A sum of squares for free fermions on a graph of six sites and eleven bonds

The c are fermion operators, and n = c†c. There are N particles. Enclose the lowest eigenvalue E₀ of
  (a) H = n₂ + n₆ + (2c†₁c₂ + 2c†₁c₃ + 2c†₁c₄ + 2c†₁c₅ + 2c†₂c₄ + 2c†₂c₆ + 2c†₃c₄ + 2c†₃c₅ + 2c†₃c₆ + 2c†₄c₅ + 2c†₅c₆ + h.c.); N = 2
  (b) H = −(c†₁c₂ + c†₁c₃ + c†₁c₄ + c†₁c₅ + c†₂c₄ + c†₂c₆ + c†₃c₄ + c†₃c₅ + c†₃c₆ + c†₄c₅ + c†₅c₆ + h.c.); N = 2

Bounds are rounded outwards (lower ones down, upper ones up). Unless stated otherwise, percentages come from the rounded numbers as printed.

(a) The aim is to write the energy as a constant plus squares A†A, whose means cannot be negative. H is unchanged by complex conjugation and the site permutations (1 3 4 5)(2 6) and (1 4). Average the ground state over the group that these generate, and write ≃ between operators that then have equal means. Then H ≃ 2n₂ + 16c†₁c₂ + 16c†₁c₃ + 8c†₁c₄ + 4c†₂c₆. Take
  A₁ = c₂ + c₆
    A₁†A₁ = n₂ + n₆ + (c†₂c₆ + h.c.) ≃ 2n₂ + 2c†₂c₆
  A₂ = 3c₁ − c₂ + 8c₃ + 4c₄ + 9c₅ + 7c₆
    A₂†A₂ = 9n₁ + n₂ + 64n₃ + 16n₄ + 81n₅ + 49n₆ − (3c†₁c₂ − 24c†₁c₃ − 12c†₁c₄ − 27c†₁c₅ − 21c†₁c₆ + 8c†₂c₃ + 4c†₂c₄ + 9c†₂c₅ + 7c†₂c₆ − 32c†₃c₄ − 72c†₃c₅ − 56c†₃c₆ − 36c†₄c₅ − 28c†₄c₆ − 63c†₅c₆ + h.c.) ≃ 170n₁ + 50n₂ + 224c†₁c₂ + 238c†₁c₃ + 168c†₁c₄ + 64c†₁c₆ − 14c†₂c₆
  A₃ = 2c†₁ − 3c†₂ − 3c†₃ + 3c†₄ − 2c†₅ + 3c†₆
    A₃†A₃ = 44 − 4n₁ − 9n₂ − 9n₃ − 9n₄ − 4n₅ − 9n₆ + (6c†₁c₂ + 6c†₁c₃ − 6c†₁c₄ + 4c†₁c₅ − 6c†₁c₆ − 9c†₂c₃ + 9c†₂c₄ − 6c†₂c₅ + 9c†₂c₆ + 9c†₃c₄ − 6c†₃c₅ + 9c†₃c₆ + 6c†₄c₅ − 9c†₄c₆ + 6c†₅c₆ + h.c.) ≃ 44 − 26n₁ − 18n₂ + 60c†₁c₂ + 50c†₁c₃ − 24c†₁c₄ − 60c†₁c₆ + 18c†₂c₆
  (Σn − 2) ≃ −2 + 4n₁ + 2n₂, whose mean is 0
Let W = 34A₁†A₁ + A₂†A₂ + A₃†A₃ − 36(Σn − 2), and compare it with the energy term by term:
operator | coefficient in W | in 18H
c†₁c₂ | 224 + 60 = 284 | 288
c†₁c₃ | 238 + 50 = 288 | 288
c†₁c₄ | 168 − 24 = 144 | 144
c†₂c₆ | 34·2 − 14 + 18 = 72 | 72
n₂ | 34·2 + 50 − 18 − 36·2 = 28 | 36
n₁ | 170 − 26 − 36·4 = 0 | 0
c†₁c₆ | 64 − 60 = 4 | 0
1 | 44 − 36·(−2) = 116 | 0
So 18H ≃ W − 116 + 8n₂ + 4c†₁c₂ − 4c†₁c₆. As ⟨W⟩ ≥ 0 and products of n's have means in [0, 1] and the other terms in [−½, ½], E₀ ≥ (−116 − 2 − 2)/18 = −20/3 ≥ −6.6667.

For an upper bound, take the state (unnormalized; a ket lists its sites' occupations, and its own creation operators stand in the order of those sites):
  4|110000⟩ + 3|101000⟩ − 6|100100⟩ + 3|100010⟩ − 4|100001⟩ + 4|010100⟩ + 3|001100⟩ − 3|000110⟩ + 4|000101⟩ on sites 1, 2, 3, 4, 5 and 6, with ⟨c†₁c₂⟩ = ⟨c†₂c₄⟩ = ⟨c†₃c₆⟩ = ⟨c†₅c₆⟩ = −3/17, ⟨c†₁c₃⟩ = ⟨c†₁c₅⟩ = ⟨c†₃c₄⟩ = ⟨c†₄c₅⟩ = −9/68, ⟨c†₁c₄⟩ = −25/68, ⟨c†₂c₆⟩ = −4/17, ⟨c†₃c₅⟩ = 9/68, ⟨n₂⟩ = ⟨n₆⟩ = 4/17
This gives 16·(−3/17) + 16·(−9/68) + 4·(−25/68) + 4·(−4/17) + 4·(9/68) = −116/17 from the hopping and 2·(4/17) = 8/17 from the site terms. So ⟨H⟩ = −108/17 ≤ −6.3529.

Hence −6.6667 ≤ E₀ ≤ −6.3529, a gap of 4.6% of the energy that the trial state gains by hopping (6.824). Numerically (uncertified) E₀ ≈ −6.3723, so the lower bound has 94% of the slack. Of the unrounded lower bound's slack in the ground state, in shares rounded to add up, the squares in turn hold 0%, 10%, 10%, and the leftover terms 80%.

(b) Average as before. Then H ≃ −8c†₁c₂ − 8c†₁c₃ − 4c†₁c₄ − 2c†₂c₆. Take
  A₁ = 2c₁ + 3c₂ − 7c₄ + 6c₅ − 5c₆
    A₁†A₁ = 4n₁ + 9n₂ + 49n₄ + 36n₅ + 25n₆ + (6c†₁c₂ − 14c†₁c₄ + 12c†₁c₅ − 10c†₁c₆ − 21c†₂c₄ + 18c†₂c₅ − 15c†₂c₆ − 42c†₄c₅ + 35c†₄c₆ − 30c†₅c₆ + h.c.) ≃ 89n₁ + 34n₂ − 90c†₁c₂ − 60c†₁c₃ − 28c†₁c₄ + 86c†₁c₆ − 30c†₂c₆
  A₂ = 5c†₁ + 3c†₂ + 6c†₃ + 5c†₄ + 6c†₅ + 5c†₆
    A₂†A₂ = 156 − 25n₁ − 9n₂ − 36n₃ − 25n₄ − 36n₅ − 25n₆ − (15c†₁c₂ + 30c†₁c₃ + 25c†₁c₄ + 30c†₁c₅ + 25c†₁c₆ + 18c†₂c₃ + 15c†₂c₄ + 18c†₂c₅ + 15c†₂c₆ + 30c†₃c₄ + 36c†₃c₅ + 30c†₃c₆ + 30c†₄c₅ + 25c†₄c₆ + 30c†₅c₆ + h.c.) ≃ 156 − 122n₁ − 34n₂ − 180c†₁c₂ − 240c†₁c₃ − 122c†₁c₄ − 172c†₁c₆ − 30c†₂c₆
  (Σn − 2) ≃ −2 + 4n₁ + 2n₂, whose mean is 0
Let W = 2A₁†A₁ + A₂†A₂ − 17(Σn − 2):
operator | in W | in 45H
c†₁c₂ | 2·(−90) − 180 = −360 | −360
c†₁c₃ | 2·(−60) − 240 = −360 | −360
c†₁c₄ | 2·(−28) − 122 = −178 | −180
c†₂c₆ | 2·(−30) − 30 = −90 | −90
n₁ | 2·89 − 122 − 17·4 = −12 | 0
c†₁c₆ | 2·86 − 172 = 0 | 0
n₂ | 2·34 − 34 − 17·2 = 0 | 0
1 | 156 − 17·(−2) = 190 | 0
So 45H ≃ W − 190 + 12n₁ − 2c†₁c₄. Thus E₀ ≥ (−190 − 1)/45 = −191/45 ≥ −4.2445.

For an upper bound, fill the orthogonal orbitals (2, 1, 2, 2, 2, 2) and (1, 2, −1, 1, −1, −1). Then γᵢⱼ = ⟨c†ᵢcⱼ⟩ is the sum of vᵢvⱼ/|v|² over the orbitals v, so γ₁₁ = γ₃₃ = γ₄₄ = γ₅₅ = γ₆₆ = γ₁₄ = γ₃₅ = γ₃₆ = γ₅₆ = 19/63, γ₂₂ = 31/63, γ₁₂ = γ₂₄ = 20/63, γ₁₃ = γ₁₅ = γ₃₄ = γ₄₅ = 5/63, γ₂₆ = −8/63. This gives −4·(20/63) − 8·(5/63) − 8·(19/63) − 2·(−8/63) = −256/63 from the hopping. So ⟨H⟩ = −256/63 ≤ −4.0634.

Hence −4.2445 ≤ E₀ ≤ −4.0634, a gap of 4.5% of the energy that the trial state gains by hopping (4.063). Numerically E₀ ≈ −4.1463, so the lower bound has 54% of the slack. The squares hold 2%, 2%, and the leftover terms 96%.